Pairing of 72 active spin-½ atoms in shells of an isotropic three-dimensional trap: quasi-spin bounds

The model keeps six levels at ε = 0, 1, 2, 3, 4, 5 (in model units), with room for Ω = 1, 3, 6, 10, 15, 21 time-reversed pairs. All 72 spin-½ atoms are paired (seniority 0). With p_j pairs in level j, and S₊ = Σ S_j₊ creating a pair in any state,
H = 2 p₂ + 4 p₃ + 6 p₄ + 8 p₅ + 10 p₆ − G S₊S₋, G = 0.25.
Bound the lowest energy E in this sector.

Bounds are rounded outwards (lower ones down, upper ones up), and the terms that go into them to the safe side. Gaps come from the printed numbers, unless stated otherwise.

The levels are quasi-spins 1/2, 3/2, 3, 5, 15/2, 21/2, with S_j₊S_j₋ = p_j(Ω_j − p_j + 1). The Fermi sea p = (1, 3, 6, 10, 15, 1) gives E ≤ 220 − 0.25·(1·1 + 3·1 + 6·1 + 10·1 + 15·1 + 1·21) = 206. The total quasi-spin is ≤ 28, so its Casimir gives S₊S₋ ≤ 36·21 = 756 and E ≥ 220 − 0.25·756 = 31. The state φ that attains 756 fills each level to 9/14, and has energy (9/14)·420 − 189 ≤ 81.0.

Schur complement. The state φ draws 36 of 56 places without replacement, so its energy variance is (36·20/55)·[3528/56 − (420/56)²] ≤ 88.37. Orthogonal to φ the quasi-spin is ≤ 27, so S₊S₋ ≤ 35·20 and H ≥ 220 − 0.25·700 = 45. The lower root of (81 − E)(45 − E) = 88.37 gives E ≥ 42.6.

Cauchy–Schwarz. Here the hole ordering S₊S₋ = S₋S₊ + 16 does better. With weights w = 0.02, 0.06, 0.11, 0.17, 0.26, 0.38 of sum 1, S₋S₊ ≤ Σ S_j₋S_j₊/w_j, so H ≥ Σ f_j(p_j) − 4 with convex f_j:
f₁ = −(0.25/0.02)(p + 1)(1 − p), increments 12.5
f₂ = 2 p − (0.25/0.06)(p + 1)(3 − p), increments −2.2, 6.2, 14.5
f₃ = 4 p − (0.25/0.11)(p + 1)(6 − p), increments −5.1, −0.5, 4.0, 8.5, 13.1, 17.6
f₄ = 6 p − (0.25/0.17)(p + 1)(10 − p), increments −5.8, −2.8, 0.1, 3.1, …, 20.7
f₅ = 8 p − (0.25/0.26)(p + 1)(15 − p), increments −4.5, −2.6, −0.7, 1.3, …, 22.4
f₆ = 10 p − (0.25/0.38)(p + 1)(21 − p), increments −2.5, −1.2, 0.1, 1.4, …, 23.8
The 36 smallest increments end at 12.8 (next: 13.1) and give p = (1, 2, 4, 7, 10, 12), so E ≥ 0 − 8.5 − 6.73 + 6.7 + 27.11 + 43.02 − 4 ≥ 57.6.

Two-level pieces. Write H as a sum of five pieces, each with one step of the spectrum and a share of G, so that E is at least the sum of their minima. With q pairs above level k, a piece is tridiagonal in q, for two quasi-spins that Perron–Frobenius makes maximal.
k | piece | quasi-spins | q | lowest ≥
1 | 2 q − 0.0025 S₊S₋ | 1/2, 55/2 | 35 to 36 | 68.15
2 | 2 q − 0.0275 S₊S₋ | 2, 26 | 32 to 36 | 44.61
3 | 2 q − 0.0575 S₊S₋ | 5, 23 | 26 to 36 | 13.62
4 | 2 q − 0.08 S₊S₋ | 10, 18 | 16 to 36 | −16.76
5 | 2 q − 0.0825 S₊S₋ | 35/2, 21/2 | 1 to 21 | −38.10
Piece 1 has diagonal (68.16, 70.2) and off-diagonal −0.0025·(√720). Shifted by −68.15, its pivots are 0.0100, 1.6 > 0.
Piece 2 has diagonal (45.41, 47.685, 50.07, 52.565, 55.17) and off-diagonal −0.0275·(√2640, √3876, √3780, √2448). Shifted by −44.61, its pivots are 0.800, 0.579, 0.401, 0.821, 8.3 > 0.
Summing all five, E ≥ 71.52.

Barta. No off-diagonal element of H is positive, so E is at least the least local energy Hψ/ψ of any ψ > 0. With the amplitude Π x_j^p_j on each placement of the 36 pairs, Hψ/ψ = Σ 2ε_j p_j − G[36 + (Σ p_j/x_j)(Σ (Ω_j − p_j) x_j)]. For x = 1, 0.9071, 0.82, 0.7205, 0.6325, 0.5402, the five lowest of the 6,672 fillings p and the highest are
(1, 3, 1, 10, 0, 21): 280 − 0.25·(36 + 58.281·13.5875) ≥ 73.02
(1, 3, 6, 5, 0, 21): 270 − 0.25·(36 + 57.439·13.09) ≥ 73.03
(1, 3, 6, 10, 0, 16): 250 − 0.25·(36 + 55.123·12.1885) ≥ 73.03
(1, 0, 0, 0, 14, 21): 322 − 0.25·(36 + 62.009·15.4788) ≥ 73.04
(0, 0, 0, 0, 15, 21): 330 − 0.25·(36 + 62.59·15.8463) ≥ 73.04
(0, 0, 3, 10, 15, 8): 272 − 0.25·(36 + 56.063·13.2039) ≥ 77.93
So E ≥ 73.02.

The projected BCS state (S₁₊ + 0.89 S₂₊ + 0.78 S₃₊ + 0.69 S₄₊ + 0.59 S₅₊ + 0.51 S₆₊)³⁶|0⟩/36! has a squared norm of about 0.702, the t³⁶ coefficient of (1 + t) (1 + 0.7921 t)³ (1 + 0.6084 t)⁶ (1 + 0.4761 t)¹⁰ (1 + 0.3481 t)¹⁵ (1 + 0.2601 t)²¹. It has ⟨p⟩ ≈ 0.833, 2.39, 4.51, 7.02, 9.47, 11.8 and, from unrounded values, Σ 2ε_j⟨p_j⟩ ≤ 258.4118 and ⟨S₊S₋⟩ ≥ 733.3811, so E ≤ 258.4118 − 0.25·733.3811 ≤ 75.067. Barta's least and greatest local energies Hψ/ψ for a converged ψ > 0 (6,672 components, 0.2 s) give 75.061 ≤ E ≤ 75.062, with ⟨p⟩ ≈ 0.832, 2.39, 4.51, 6.98, 9.50, 11.8. That upper bound is a gain of 130.938 on the sea, of which this projected state misses 0.0038%.

The column G = 0.25 gives the gap from each lower bound above to 75.062, as a share of that gain. The other two use their own gains, and retuned, unrounded bounds.
method | G = 0.0625 | G = 0.25 | G = 1 | time
Casimir | 242% | 34% | 7.4% | <1 ms
Schur | 229% | 25% | 0.81% | <1 ms
Cauchy–Schwarz | 16% | 13% | 13% | 0.2 s
two-level pieces | 37% | 2.7% | 0.18% | 0.2 s
Barta | 32% | 1.6% | 0.094% | 0.1 s